Stability against breakup of a negative biexciton with hole masses 10 and 1 and electron masses 10, 5 and 1.5

Five point charges move in continuous three-dimensional space, with H = Σ pᵢ²/2mᵢ + Σᵢ<ⱼ qᵢqⱼ/rᵢⱼ and ħ = 1. Particles 1 to 5 have charges +1, −1, −1, −1, +1 and masses 10, 10, 5, 1.5, 1. E is the bottom of the spectrum, at zero total momentum. Labels such as 12 name groups of particles. Is there a bound state, and by how much?

All bounds are rounded outwards (lower ones down, upper ones up). Percentages come from the printed numbers and, except the first trial function's, are rounded down.

By the HVZ theorem the continuum starts at the lowest breakup into two fragments. A trial energy proves binding only against lower bounds on those. A fragment with no attraction counts as 0, and a pair with attraction −g/r and ν = 1/mᵢ + 1/mⱼ has −g²/(2ν). Triples are bounded below by a verified local energy (Barta) or by their pairs, and quadruples by a splitting into triples. Upper bounds come from Gaussians or from their own breakups. Rounded outwards:
12: g = 1, ν = 0.2, energy −2.5
13: g = 1, ν = 0.3, energy [−1.666667, −1.666666]
14: g = 1, ν = 23/30, energy [−0.652174, −0.652173]
25: g = 1, ν = 1.1, energy [−0.454546, −0.454545]
35: g = 1, ν = 1.2, energy [−0.416667, −0.416666]
45: g = 1, ν = 5/3, energy −0.3
123: [−2.503300, −2.500000], not shown to be below its pair 12
124: [−2.503080, −2.500000], not shown to be below its pair 12
125: [−2.504100, −2.500000], not shown to be below its pair 12
134: [−1.669240, −1.666666], not shown to be below its pair 13
135: [−1.669220, −1.666666], not shown to be below its pair 13
145: [−0.653380, −0.652173], not shown to be below its pair 14
235: [−0.479690, −0.477792], at least 5.1% below its pair 25
245: [−0.455370, −0.454545], not shown to be below its pair 25
345: [−0.417575, −0.416666], not shown to be below its pair 35
1234: [−2.510741, −2.500000]
1235: [−3.056273, −2.916666]
1245: [−2.813843, −2.800000]
1345: [−1.992094, −1.966666]
2345: [−0.616601, −0.477792]

The breakups are:
fragments | their charges | energy
345 + 12 | −1, 0 | [−2.917575, −2.916666]
124 + 35 | −1, 0 | [−2.919747, −2.916666]
1235 + 4 | 0, −1 | [−3.056273, −2.916666]
123 + 45 | −1, 0 | [−2.803300, −2.800000]
1245 + 3 | 0, −1 | [−2.813843, −2.800000]
125 + 34 | +1, −2 | [−2.504100, −2.500000]
1234 + 5 | −2, +1 | [−2.510741, −2.500000]
245 + 13 | −1, 0 | [−2.122037, −2.121211]
134 + 25 | −1, 0 | [−2.123786, −2.121211]
1345 + 2 | 0, −1 | [−1.992094, −1.966666]
135 + 24 | +1, −2 | [−1.669220, −1.666666]
235 + 14 | −1, 0 | [−1.131864, −1.129965]
145 + 23 | +1, −2 | [−0.653380, −0.652173]
2345 + 1 | −2, +1 | [−0.616601, −0.477792]
234 + 15 | −3, +2 | 0
The threshold is in [−3.056273, −2.916666].

A first trial function is exp(−Σ aᵢⱼrᵢⱼ²), with a₁₂ = 7.1, a₁₃ = 0.021, a₁₄ = 0.0032, a₂₅ = 0.0025, a₃₅ = 0.19, a₄₅ = 6.9×10⁻⁴ and the rest zero. Its kinetic energy is (3/2)Σaν ≈ (3/2)(7.1 × 0.2 + 0.021 × 0.3 + 0.0032 × 23/30 + 0.0025 × 1.1 + 0.19 × 1.2 + 6.9×10⁻⁴ × 5/3) ≈ 2.491. Each ⟨1/r⟩ is √(8/(πΩ)), where Ω is the pair's resistance in a network of conductances aᵢⱼ: Ω₁₂ = 0.1408, Ω₁₃ = 41.64, Ω₁₄ = 258.5, Ω₁₅ = 45.50, Ω₂₃ = 41.75, Ω₂₄ = 258.6, Ω₂₅ = 45.61, Ω₃₄ = 285.6, Ω₃₅ = 5.190, Ω₄₅ = 287.9. The potential energy is −4.253 − 0.2473 − 0.09925 + 0.2366 + 0.2470 + 0.09923 − 0.2363 + 0.09443 − 0.7005 − 0.09405 ≈ −4.953. The total, about −2.462, is 19% short of −3.056273.

Sums of such Gaussians, with every aᵢⱼ locally optimized as a random search adds terms, under a growing cap on their widths, give in ball arithmetic the upper bounds U. Margins are relative, and rounded down.
Gaussians | U | margin below −3.056273 | below −2.916666 (no proof) | seconds
1 | −2.4717 | −19.2% | −15.3% | 0.06
4 | −2.8771 | −5.87% | −1.36% | 0.4
12 | −2.9137 | −4.67% | −0.102% | 1.2
35 | −2.916272 | −4.59% | −0.0136% | 2.1
100 | −2.916368 | −4.58% | −0.0103% | 4.8
300 | −2.916609 | −4.57% | −0.00196% | 21

The best U stays 5.7×10⁻⁵ above the fragments' upper bound, with ⟨r₄₅⟩ = 170 in the last trial state. So no binding is found, though these bounds don't exclude it. A separate splitting of H into triples gives E ≥ −3.4438, so the binding energy is at most 0.528.